A one-dimensional cluster A₂B₂C with contact forces

The real line holds two bosons A of mass 4, two bosons B of mass 5 and a fixed centre C. H = Σpᵢ²/2mᵢ + Σgᵢⱼδ(xᵢ − xⱼ) over ten pairs (ħ = 1), where g(AA) = −1, g(AB) = −1, g(AC) = 1, g(BB) = 1 and g(BC) = −2. Is A₂B₂C stable, and where is the bottom E of its spectrum?

Decimal bounds, including those on the margin of stability, are rounded outwards (lower ones down, upper ones up). Percentages come from the printed bounds.

A pair of reduced mass μ has the cusp exp(−κ|x|), with κ = −μg: κ(AA) = 1 × 2 = 2, κ(AB) = 1 × 20/9 = 20/9, κ(AC) = −1 × 4 = −4, κ(BB) = −1 × 5/2 = −5/2 and κ(BC) = 2 × 5 = 10. So A₂ is bound at −½ × 2 × 1 = −1, AB is bound at −½ × 20/9 × 1 = −10/9 and BC is bound at −½ × 10 × 2 = −10.

Share each particle's kinetic energy equally among its attractive pairs (three for A, three for B), which then have reduced masses μ(AA) = 6, μ(AB) = 20/3 and μ(BC) = 15. Dropping the AC and BB repulsion leaves E ≥ −Σμg²/2 = −229/3 ≥ −76.3334.

Barta: E is at least the least Hψ/ψ of any positive ψ. The product ψ of the ten cusps cancels every δ, and decays in each gap at the rate a = Σκ of the pairs spanning it. With vᵢ = −∂ᵢ ln ψ/mᵢ, the 16 orderings up to reflection have
ordering | a | v | Hψ/ψ = −Σ½mv² | probability, rounded to sum to 1
AABBC | 22/9, 8/9, 71/18, 12 | −11/18, 7/18, −11/18, −29/18, 0 | −305/36 | 0.3843
AABCB | 22/9, 8/9, 71/18, 215/18 | −11/18, 7/18, −11/18, 0, 43/18 | −65/4 | 0.3861
AACBB | 22/9, 8/9, 260/9, 215/18 | −11/18, 7/18, 0, 61/18, 43/18 | −1585/36 | 0.0527
ABABC | 22/9, 179/18, 71/18, 12 | −11/18, −3/2, 3/2, −29/18, 0 | −625/36 | 0.0344
ABACB | 22/9, 179/18, 71/18, 215/18 | −11/18, −3/2, 3/2, 0, 43/18 | −905/36 | 0.0345
ABBAC | 22/9, 179/18, 202/9, 12 | −11/18, −3/2, −5/2, 47/18, 0 | −11545/324 | 0.0060
ABBCA | 22/9, 179/18, 202/9, 22/9 | −11/18, −3/2, −5/2, 0, 11/18 | −7369/324 | 0.0296
ABCAB | 22/9, 179/18, 179/18, 215/18 | −11/18, −3/2, 0, −1/2, 43/18 | −761/36 | 0.0137
ABCBA | 22/9, 179/18, 179/18, 22/9 | −11/18, −3/2, 0, 3/2, 11/18 | −4129/324 | 0.0334
ACABB | 22/9, 202/9, 260/9, 215/18 | −11/18, 0, −29/18, 61/18, 43/18 | −587/12 | 0.0021
ACBAB | 22/9, 202/9, 179/18, 215/18 | −11/18, 0, 5/2, −1/2, 43/18 | −1121/36 | 0.0061
BAABC | 215/18, 179/18, 71/18, 12 | −43/18, 1/2, 3/2, −29/18, 0 | −8345/324 | 0.0070
BAACB | 215/18, 179/18, 71/18, 215/18 | −43/18, 1/2, 3/2, 0, 43/18 | −10865/324 | 0.0071
BABAC | 215/18, 179/18, 202/9, 12 | −43/18, 1/2, −5/2, 47/18, 0 | −1585/36 | 0.0012
BACAB | 215/18, 179/18, 179/18, 215/18 | −43/18, 1/2, 0, −1/2, 43/18 | −9569/324 | 0.0014
BBAAC | 215/18, 260/9, 202/9, 12 | −43/18, −61/18, 29/18, 47/18, 0 | −2225/36 | 0.0004
The least value, in BBAAC, proves E ≥ −2225/36 ≥ −61.8056. The probabilities go as 1/Πa, halved for ABCBA and BACAB with no separate mirror image, and averaging with their unrounded values gives E ≤ −15.7491.

The v need not be a gradient. Squaring ∂ᵢ + mᵢvᵢ proves E ≥ −max Σ½mv² whenever the separation speeds of two neighbours, before and after their exchange, add up to at least −2g: 2 for AA, 2 for AB, −2 for AC, −2 for BB and 4 for BC. The centre C keeps v = 0. The optimum rounds to this, with v reversed and negated in mirror images.
ordering | v | Σ½mv²
AABBC | −2.2, −1.2, −0.83, −1.83, 0 | 22.6545
AABCB | −1.57, −0.57, −1.48, 0, 2.17 | 22.82785
AACBB | −0.65, 0.35, 0, 2.52, 1.52 | 22.742
ABABC | −1.98, −1.47, 0.16, −1.96, 0 | 22.89825
ABACB | −1.15, −1.06, 1.85, 0, 2.04 | 22.703
ABBAC | −1.12, −0.34, −1.34, 2.78, 0 | 22.7436
ABBCA | −1.46, −1.29, −2.29, 0, 0.78 | 22.7505
ABCAB | −1.14, −1.87, 0, −0.15, 2.13 | 22.7287
ABCBA | −1.43, −1.71, 0, 1.71, 1.43 | 22.8001
ACABB | −0.17, 0, −1.65, 2.29, 1.29 | 22.7733
ACBAB | −0.76, 0, 2.13, 0.19, 2.02 | 22.77065
BAABC | −2.34, −0.85, 0.15, −1.74, 0 | 22.748
BAACB | −1.59, 0.32, 1.32, 0, 2.26 | 22.77885
BABAC | −1.31, −0.09, −1.13, 2.76, 0 | 22.7339
BACAB | −2.05, 0.68, 0, −0.68, 2.05 | 22.8621
BBAAC | −0.87, −1.87, 1.17, 2.17, 0 | 22.7901
In AABCB, for instance, AA has 2 × 1 = 2, AB has −0.91 + 2.91 = 2 with ABACB, BC has 1.48 + 2.52 = 4 with AACBB and CB has 2.17 + 1.83 = 4 with AABBC. Hence E ≥ −22.89825.

For an upper bound, let the rate in a gap depend freely on the two groups that it separates: a = 4.7 for A–AB₂C, 10.9 for B–A₂BC, 18.2 for C–A₂B₂, 5.7 for A₂–B₂C, 12.1 for AB–ABC, 23.3 for AC–AB₂, 24.8 for B₂–A₂C and 9.8 for BC–A₂B.
ordering | probability | v | Σ½mv² | contacts Σga
AABBC | 0.1215 | −1.175, −0.25, −0.82, −1.68, 0 | 11.62 | −4.7 − 5.7 + 9.8 − 36.4 = −37
AABCB | 0.2029 | −1.175, −0.25, −0.82, 0, 2.18 | 16.45 | −4.7 − 5.7 − 19.6 − 21.8 = −51.8
AACBB | 0.0802 | −1.175, −0.25, 0, 2.78, 2.18 | 34.09 | −4.7 + 5.7 − 49.6 + 10.9 = −37.7
ABABC | 0.0573 | −1.175, −1.48, 0.575, −1.68, 0 | 15.95 | −4.7 − 12.1 − 9.8 − 36.4 = −63
ABACB | 0.0956 | −1.175, −1.48, 0.575, 0, 2.18 | 20.78 | −4.7 − 12.1 + 9.8 − 21.8 = −28.8
ABBAC | 0.0241 | −1.175, −1.48, −2.24, 1.275, 0 | 24.03 | −4.7 + 12.1 − 23.3 + 18.2 = 2.3
ABBCA | 0.0933 | −1.175, −1.48, −2.24, 0, 1.175 | 23.54 | −4.7 + 12.1 − 46.6 + 4.7 = −34.5
ABCAB | 0.0774 | −1.175, −1.48, 0, 0.3, 2.18 | 20.30 | −4.7 − 24.2 + 12.1 − 10.9 = −27.7
ABCBA | 0.0898 | −1.175, −1.48, 0, 1.48, 1.175 | 16.47 | −4.7 − 24.2 − 24.2 − 4.7 = −57.8
ACABB | 0.0196 | −1.175, 0, −0.375, 2.78, 2.18 | 34.24 | 4.7 + 23.3 − 24.8 + 10.9 = 14.1
ACBAB | 0.0402 | −1.175, 0, 2.24, 0.3, 2.18 | 27.37 | 4.7 − 46.6 − 12.1 − 10.9 = −64.9
BAABC | 0.0247 | −2.18, −0.3, 0.575, −1.68, 0 | 19.78 | −10.9 − 12.1 − 9.8 − 36.4 = −69.2
BAACB | 0.0412 | −2.18, −0.3, 0.575, 0, 2.18 | 24.60 | −10.9 − 12.1 + 9.8 − 21.8 = −35
BABAC | 0.0104 | −2.18, −0.3, −2.24, 1.275, 0 | 27.86 | −10.9 − 12.1 − 23.3 + 18.2 = −28.1
BACAB | 0.0167 | −2.18, −0.3, 0, 0.3, 2.18 | 24.12 | −10.9 + 12.1 + 12.1 − 10.9 = 2.4
BBAAC | 0.0051 | −2.18, −2.78, 0.375, 1.275, 0 | 34.73 | 10.9 − 24.8 − 23.3 + 18.2 = −19
The unrounded entries give E ≤ −20.3701, and sums of 3, 8 and 24 such functions, with identical particles told apart and then symmetrized, give −20.6788, −20.9948 and −21.1330 (2.5 s).

Against E ≤ −21.1330, relative gaps are 261% for shared kinetic energy, 192% for Barta and 7.7% for the unrounded v, whose bound is −22.7626 (20 ms). Dropping the AC repulsion lowers that to −28.512. Dropping the BB repulsion lowers that to −27.018. Uncertified, the optimum's multipliers (and the trial state) give probability 0.169 (0.185) to AABCB, 0.041 (0.103) to ABBCA and 0.034 (0.099) to ABCBA, the trial state's three likeliest orderings, while ⟨δ⟩ is 3.41 (2.89) for AA, 3.35 (2.99) for AB, 0.86 (2.28) for AC, 3.35 (3.71) for BB and 8.45 (8.91) for BC.

The same bound on the fragments gives thresholds of at least −18.1899 for A + AB₂C, at least −16.9439 for A₂ + B₂C, at least −14.2960 for BC + A₂B, at least −13.3144 for B + A₂BC, at least −11.8093 for AB + ABC, at least −6.7507 for C + A₂B₂, at least −2.0529 for AC + AB₂ and at least −1.0001 for B₂ + A₂C. So A₂B₂C is stable, by at least 2.9431, or about 14% of |E|.